A ground-state bootstrap for a spin-½ chain with XXZ, ZXX, ZZ and X terms

Each site n ∈ ℤ has a spin ½, with Pauli matrices Xₙ, Yₙ, Zₙ, and

H = Σₙ [−XₙXₙ₊₁Zₙ₊₂ − ZₙXₙ₊₁Xₙ₊₂ − 0.5 ZₙZₙ₊₁ + Xₙ].

Without a trial state, bound ⟨XₙXₙ₊₁Zₙ₊₂⟩ and the energy per site, e, in every translation-invariant ground state.

Bounds are rounded outwards (lower ones down, upper ones up). Widths and percentages come from the printed bounds.

A ground state is stationary and no local operator A can lower its energy, so ⟨[H, A]⟩ = 0 and ⟨A†[H, A]⟩ ≥ 0. Here

[H, Xₙ] = 2i(−0.5Zₙ₋₁Yₙ − 0.5YₙZₙ₊₁ − Xₙ₋₂Xₙ₋₁Yₙ − YₙXₙ₊₁Xₙ₊₂),
[H, Yₙ] = 2i(Zₙ + 0.5Zₙ₋₁Xₙ + 0.5XₙZₙ₊₁ + Xₙ₋₂Xₙ₋₁Xₙ − Zₙ₋₂Xₙ₋₁Zₙ − Xₙ₋₁ZₙZₙ₊₁ − Zₙ₋₁ZₙXₙ₊₁ + XₙXₙ₊₁Xₙ₊₂ − ZₙXₙ₊₁Zₙ₊₂),
[H, Zₙ] = 2i(−Yₙ + Zₙ₋₂Xₙ₋₁Yₙ + Xₙ₋₁YₙZₙ₊₁ + Zₙ₋₁YₙXₙ₊₁ + YₙXₙ₊₁Zₙ₊₂).

A semidefinite program over locally translation-invariant density matrices on four spins gives only ⟨XₙXₙ₊₁Zₙ₊₂⟩ ≥ −0.708. Each line adds one equation, or the real part of one inequality, rescaled and with its strings translated to the origin. It was picked for its gain and brevity, from up to 12 violated ones tried at that step. Its value at the previous optimum and the program's new bound follow.
- A = X₁Y₂ − 3iX₁Z₂: ⟨10X₁ − 6X₁Z₂ − 6Z₁X₂ − 10Z₁Z₂ − 6X₁Z₃ − 31X₁X₂Z₃ − 11Z₁X₂X₃ − 3Z₁Z₂X₃ − 6X₁X₂Z₃X₄⟩ ≤ −6 (was 21.92), and now ⟨XₙXₙ₊₁Zₙ₊₂⟩ ≥ −0.450.
- A = Z₂ − 3X₁Z₂: ⟨10X₁ − 6X₁X₂ + 6X₁Z₂ − 9Z₁Z₂ + 6Z₁X₃ − 29X₁X₂Z₃ − 11Z₁X₂X₃ + 6X₁X₂X₃Z₄⟩ ≤ 0 (was 2.18), and now ⟨XₙXₙ₊₁Zₙ₊₂⟩ ≥ −0.439.
- A = 2X₂ − iY₁Z₂ + iZ₁Y₂: ⟨2X₁X₂ + Y₁Y₂ + 6Z₁Z₂ − 2Z₁Z₃ + 8X₁X₂Z₃ − 4X₁Z₂X₃ + 8Z₁X₂X₃ − 2Z₁X₂X₄ − 2X₁X₃Z₄ − 4Z₁X₃X₄⟩ ≥ 2 (was 1.17), and now ⟨XₙXₙ₊₁Zₙ₊₂⟩ ≥ −0.431.
- A = Y₁ − 3iX₁Z₂: ⟨10X₁ − 10Z₁Z₂ + 3Z₁Z₃ − 30X₁X₂Z₃ − 6Y₁Y₂Z₃ − 12Z₁X₂X₃ − 6Z₁Y₂Y₃ + 6X₁X₂Z₄⟩ ≤ −3 (was −1.90), and now ⟨XₙXₙ₊₁Zₙ₊₂⟩ ≥ −0.426.

Starting afresh from e ≤ 1.799:
- A = 2Y₁Y₂ − iZ₁Y₂: ⟨10X₁ + 4X₁X₂ − 4Z₁X₂ − 5Z₁Z₂ − 9X₁X₂Z₃ − 2X₁Z₂Z₃ − 11Z₁X₂X₃ − 4X₁X₂X₃Z₄ − 4X₁Z₂X₃X₄⟩ ≤ −4 (was 26.05), and now e ≤ 0.478.
- A = Y₂ − X₁Y₂: ⟨2X₁ − 2X₁X₂ + 2X₁Z₂ − 2Z₁Z₂ + 2X₁Z₃ + 2Z₁X₃ − 7X₁X₂Z₃ + X₁Z₂Z₃ − 5Z₁X₂X₃ + 2X₁X₂X₃Z₄ + 2X₁Z₂X₃X₄⟩ ≤ 0 (was 5.53), and now e ≤ 0.153.
- A = Z₁Y₂ − iZ₁Z₂: ⟨4X₁ + 2X₁X₂ − 2X₁Z₂ − Z₁Z₂ − 2Z₁X₃ − 3X₁X₂Z₃ − 5Z₁X₂X₃ − 2Z₁X₂X₃X₄⟩ ≤ −2 (was 0.47), and now e ≤ 0.037.
The short conditions tried left ⟨XₙXₙ₊₁Zₙ₊₂⟩ ≤ 0.708 almost or wholly unchanged.

The state may be averaged over complex conjugation and over the Pauli strings that commute with H, which settles many equations. With the remaining ones that fit the window (for single strings A within it), and the inequalities of all A on k adjacent spins, the bounds are as follows. Widths are those of e, relative to the estimate |e| ≈ 1.85901 from the trial state below.

spins | k | equations | ⟨XₙXₙ₊₁Zₙ₊₂⟩ | e | width / |e| | time
3 | 1 | 1 | −0.754 to 1 | −2.269 to 0.285 | 137% | 0.05 s
4 | 2 | 5 | −0.298 to 0.705 | −2.070 to −0.396 | 90% | 0.1 s
5 | 3 | 22 | 0.205 to 0.531 | −1.8741 to −0.949 | 50% | 2 s
6 | 3 | 94 | 0.245 to 0.509 | −1.866 to −0.991 | 47% | 31 s

A matrix-product state of bond dimension 32 has ⟨XₙXₙ₊₁Zₙ₊₂⟩ = 0.4641 and proves e ≤ −1.85901. On five spins:

conditions | ⟨XₙXₙ₊₁Zₙ₊₂⟩
equations only | −0.558 to 0.562
equations, k = 1 | −0.436 to 0.562
equations, k = 2 | −0.241 to 0.561
equations, k = 3 | 0.205 to 0.531
e ≤ −1.85901 only | 0.449 to 0.505
equations, k = 3, e ≤ −1.85901 | 0.456 to 0.491

The interval from commutators, of width 0.326, is 5.8 times wider than the one from the trial energy, of width 0.056. On five spins positivity alone gives e ≥ −1.8744, and commutators raise that to −1.8741, closing about 2% of its gap to −1.85901. Without a trial state, the best bounds are 0.245 ≤ ⟨XₙXₙ₊₁Zₙ₊₂⟩ ≤ 0.509 and −1.866 ≤ e ≤ −0.991. They come from the first table's row for six spins. The programs' certificates are not printed.